Sturmian bounds for H₆⁵⁺ as a piece of the triangular lattice

Nuclei 1–6, each of charge 1, are fixed in the xy plane at (0,2), (1,1), (2,0), (4,0), (5,1) and (6,2), with x in units of 0.75 and y in units of 0.75√3. An electron in ℝ³, at distances r₁, …, r₆ from them, has H = −½Δ − 1/r₁ − … − 1/r₆ in atomic units. We enclose its ground energy E.

Bounds are rounded outwards (lower ones down, upper ones up), and the ratios Mv/v up for E's lower bound and down for its upper one. Gaps and percentages of −E come from the printed bounds.

The point group C₂v makes the sites within {1,6}, {2,5} and {3,4} equivalent. The table gives the distances Rᵢⱼ, the potential of the other charges Zⱼ, and ⟨H⟩ (rounded up) in each nucleus's own 1s orbital. Distances, overlaps and matrices are shown rounded, but used unrounded.
site | to 1 | to 2 | to 3 | to 4 | to 5 | to 6 | Σ Zⱼ/Rᵢⱼ | 1s energy
1 | 0 | 1.5 | 3 | 3.97 | 3.97 | 4.5 | 1.73 | −2.13
2 | 1.5 | 0 | 1.5 | 2.60 | 3 | 3.97 | 2.30 | −2.62
3 | 3 | 1.5 | 0 | 1.5 | 2.60 | 3.97 | 2.30 | −2.62
Site 2 gives E ≤ −2.62, and merging all 6 units of charge gives E ≥ −18.

In the inner product of −½Δ + k²/2, k/rᵢ = Σₙ Pᵢₙ/n, where Pᵢₙ projects on the n² Sturmians of shell n about site i (hydrogen orbitals, all with exponent k). So H ≥ −k²/2 exactly when K = Σ ZᵢPᵢₙ/n is at most k (Birman–Schwinger). Past shell N, replacing 1/n by 1/(N+1) raises K and gives a lower bound on E, while replacing it by 0 gives an upper bound. As Σₙ Pᵢₙ = 1, either leaves a finite matrix.

For N = 1, K ≤ 3 + ½Σ ZᵢPᵢ₁, and that sum's nonzero eigenvalues are those of Mᵢⱼ = S(Rᵢⱼ)Zⱼ, with the overlap S(R) = (1+kR)e^(−kR). For a positive v, the top one lies between the least and greatest (Mv)ᵢ/vᵢ (Collatz–Wielandt). At k = 3.6, S(1.5) = 0.029, S(2.60) = 0.00090 and the rest are under 0.0005. Here are M, with its columns summed over equivalent sites, and a v:
M | 1,6 | 2,5 | 3,4 | v | Mv/v
1 | 1.000 | 0.029 | <0.001 | 1 | 1.030
2 | 0.029 | 1.000 | 0.030 | 1 | 1.059
3 | <0.001 | 0.030 | 1.029 | 1 | 1.059
So K ≤ 3 + 1.059/2 ≤ 3.6, and E ≥ −6.48.
For the upper bound, K ≥ Σ ZᵢPᵢ₁. At k = 1.62, S(1.5) = 0.302, S(2.60) = 0.077, S(3) = 0.045, S(3.97) = 0.012 and S(4.5) = 0.0057. Here are M, with its columns summed over equivalent sites, and a v:
M | 1,6 | 2,5 | 3,4 | v | Mv/v
1 | 1.006 | 0.314 | 0.057 | 2 | 1.777
2 | 0.314 | 1.045 | 0.379 | 4 | 1.676
3 | 0.057 | 0.379 | 1.302 | 5 | 1.628
So K reaches 1.628 ≥ 1.62, and E ≤ −1.3122.

More shells, with k tuned, give these bounds in interval arithmetic. Only functions invariant under C₂v are needed, as the ground state is positive.
N | functions | tail 6/(N+1) | lower | upper | gap/(−E) | time
1 | 3 | 3 | −6.23 | −1.34 | 162% | 30 ms
2 | 12 | 2 | −3.94 | −1.92 | 67% | 30 ms
3 | 30 | 3/2 | −3.32 | −2.40 | 30% | 20 ms
4 | 60 | 6/5 | −3.13 | −2.70 | 14% | 30 ms
6 | 168 | 6/7 | −3.046 | −2.959 | 2.9% | 70 ms
8 | 360 | 2/3 | −3.033 | −3.004 | 0.96% | 0.2 s
12 | 1092 | 6/13 | −3.0263 | −3.0186 | 0.25% | 1.6 s
14 | 1680 | 2/5 | −3.0253 | −3.0203 | 0.17% | 3.5 s
From N = 8 to 14 the gap falls like N^−3.1. The upper bound passes site 2's −2.62 by N = 4. An uncertified Ritz calculation in 294 Gaussians gives −3.0235.

A cut only misprices the weight beyond it. Here, uncertified, are the N = 14 trial state's weights ⟨Pᵢₙ⟩ in percent, the Gaussians' ⟨1/rᵢ⟩ = −∂E/∂Zᵢ, and the same derivative of the N = 2 lower bound.
site | n=1 | 2 | 3 | 4 | 5 | 6 | 7 | n>7 | ⟨1/rᵢ⟩ | at N=2
1 | 1.4 | 5.2 | 13.7 | 22.0 | 23.8 | 17.8 | 7.7 | 8.4 | 0.363 | 0.854
2 | 16.6 | 21.9 | 25.9 | 19.5 | 9.5 | 3.1 | 1.2 | 2.3 | 0.671 | 1.12
3 | 27.8 | 32.6 | 22.8 | 10.3 | 3.5 | 1.3 | 0.5 | 1.2 | 0.848 | 1.33
So ⟨−½Δ⟩ ≈ −3.023 + 2×0.363 + 2×0.671 + 2×0.848 ≈ 0.74. Cutting only some sites from 8 shells to 2 drops the lower bound from −3.033 to −3.470 for {1,6} (14% of −E), −3.192 for {2,5} (5.3%) and −3.128 for {3,4} (3.1%).

Multiplying every length by t, at N = 8, with the nuclear repulsion U ≥ 6.333/t:
t | E | gap/(−E) | E + U at least
0.25 | [−7.8047, −7.7961] | 0.11% | 17.5
0.5 | [−5.009, −4.995] | 0.28% | 7.65
0.75 | [−3.754, −3.734] | 0.54% | 4.69
1 | [−3.033, −3.004] | 0.97% | 3.30
1.25 | [−2.564, −2.525] | 1.5% | 2.50
1.5 | [−2.236, −2.181] | 2.5% | 1.98
2 | [−1.82, −1.70] | 7.1% | 1.34
E rises with t (Lieb–Simon), so each row's lower bound holds out to the next, starting from −18 at t = 0. That keeps E + U above hydrogen's −0.5 for all t ≤ 2.